Certified correlations of the spin-(1, ½) Ising comb with single-ion anisotropy and a field along z

Each cell n ∈ ℤ has spins aₙ and bₙ of lengths 1 and ½ (ħ = 1), and

H = Σₙ [aˣₙaˣₙ₊₁ + aˣₙbˣₙ − 0.5 (aᶻₙ)² − 0.75 (aᶻₙ + bᶻₙ)].

Bound the mean of O = bᶻₙ, averaged over n, in every ground state, and then other correlations.

Bounds, including those on probabilities, are rounded outwards (lower ones down, upper ones up). Widths and probabilities come from the printed bounds.

The spectrum of O runs from −0.5 to 0.5. A matrix-product state of bond dimension χ = 16 has energy at most U = −2.0379 per cell. A ground state of H is a trial state for H + tΣₙO, so if that operator's energy is at least L(t), then t⟨O⟩ ≥ L(t) − U.

For t = 0.25, that operator is the sum of the translates of

K = 0.6 aˣ₁aˣ₂ + 0.4 aˣ₂aˣ₃ + 0.26 aˣ₁bˣ₁ + 0.74 aˣ₂bˣ₂ − 0.14 (aᶻ₁)² − 0.3 (aᶻ₂)² − 0.06 (aᶻ₃)² − 0.22 aᶻ₁ − 0.41 aᶻ₂ − 0.12 aᶻ₃ − 0.12 bᶻ₁ − 0.38 bᶻ₂.

The sectors of K begin at −1.9724 for even parity under Π(−1)^(s − m) and −1.965 for odd. So ⟨O⟩ ≥ (−1.973 + 2.0379)/0.25 ≥ 0.259.

For t = −0.5, take

K = 0.65 aˣ₁aˣ₂ + 0.35 aˣ₂aˣ₃ + 0.3 aˣ₁bˣ₁ + 0.7 aˣ₂bˣ₂ − 0.15 (aᶻ₁)² − 0.35 (aᶻ₂)² − 0.25 aᶻ₁ − 0.4 aᶻ₂ − 0.1 aᶻ₃ − 0.4 bᶻ₁ − 0.85 bᶻ₂.

The sectors of K begin at −2.2403 for even parity and −2.227 for odd. So ⟨O⟩ ≤ (−2.241 + 2.0379)/(−0.5) ≤ 0.407.

Averaged over translations, any state's density matrix on the consecutive sites a₁, b₁, a₂, b₂, a₃, b₃ (written a₁…b₃) has equal marginals on its first and last four spins. Minimizing the energy over all such matrices, at round values of t picked with hindsight from the optimization below, gives:

t | L(t) | ⟨O⟩
−0.5 | −2.237 | ≤ 0.399
−0.2 | −2.1166 | ≤ 0.394
−0.1 | −2.0795 | ≤ 0.416
0.1 | −2.0121 | ≥ 0.258
0.2 | −1.9826 | ≥ 0.276
0.5 | −1.919 | ≥ 0.237

With t optimized for each side, and shown rounded, the interval closes as follows. Each row rests on separate certificates, which are not printed. Widths are fractions of the operator's spectral range.

best cluster tried of each length, by L(0) | L(0) | best t (lower, upper) | ⟨O⟩ | width | time
a₁b₁a₂ | −2.081 | 0.49, −1.1 | 0.200 to 0.460 | 26% | 0.05 s
a₁…b₂ | −2.071 | 0.41, −0.98 | 0.225 to 0.458 | 23% | 0.07 s
a₁…a₃ | −2.0457 | 0.219, −0.30 | 0.270 to 0.394 | 12% | 0.2 s
a₁…b₃ | −2.0446 | 0.20, −0.2732 | 0.276 to 0.391 | 12% | 0.7 s

Without any U, a₁…b₃ allows −0.5 to 0.5; with U = −2.0318 (χ = 1), 0.250 to 0.409.

The same method bounds other means. The last two columns, from the density matrix that gives L(0) and from the trial state, are uncertified.

operator | spectral range | proved on a₁…b₃ | width | at L(0) | trial state
aˣₙaˣₙ₊₁ | 2 | −0.875 to −0.716 | 8.0% | −0.803 | −0.827
aˣₙbˣₙ | 1 | −0.388 to −0.284 | 10% | −0.339 | −0.353
(aᶻₙ)² | 1 | 0.594 to 0.700 | 11% | 0.646 | 0.624
aᶻₙ | 2 | 0.340 to 0.530 | 9.5% | 0.434 | 0.404
bᶻₙ | 1 | 0.276 to 0.391 | 12% | 0.338 | 0.324
aᶻₙbᶻₙ | 1 | 0.117 to 0.231 | 11% | 0.174 | 0.150
aʸₙbʸₙ | 1 | 0.0004 to 0.073 | 7.3% | 0.037 | 0.025
bˣₙaˣₙ₊₁ | 1 | 0.268 to 0.381 | 11% | 0.329 | 0.344
bᶻₙaᶻₙ₊₁ | 1 | 0.102 to 0.210 | 11% | 0.155 | 0.133

These averages over n have consequences. The spin aₙ has z component 0 with mean probability 30.0 to 40.6%.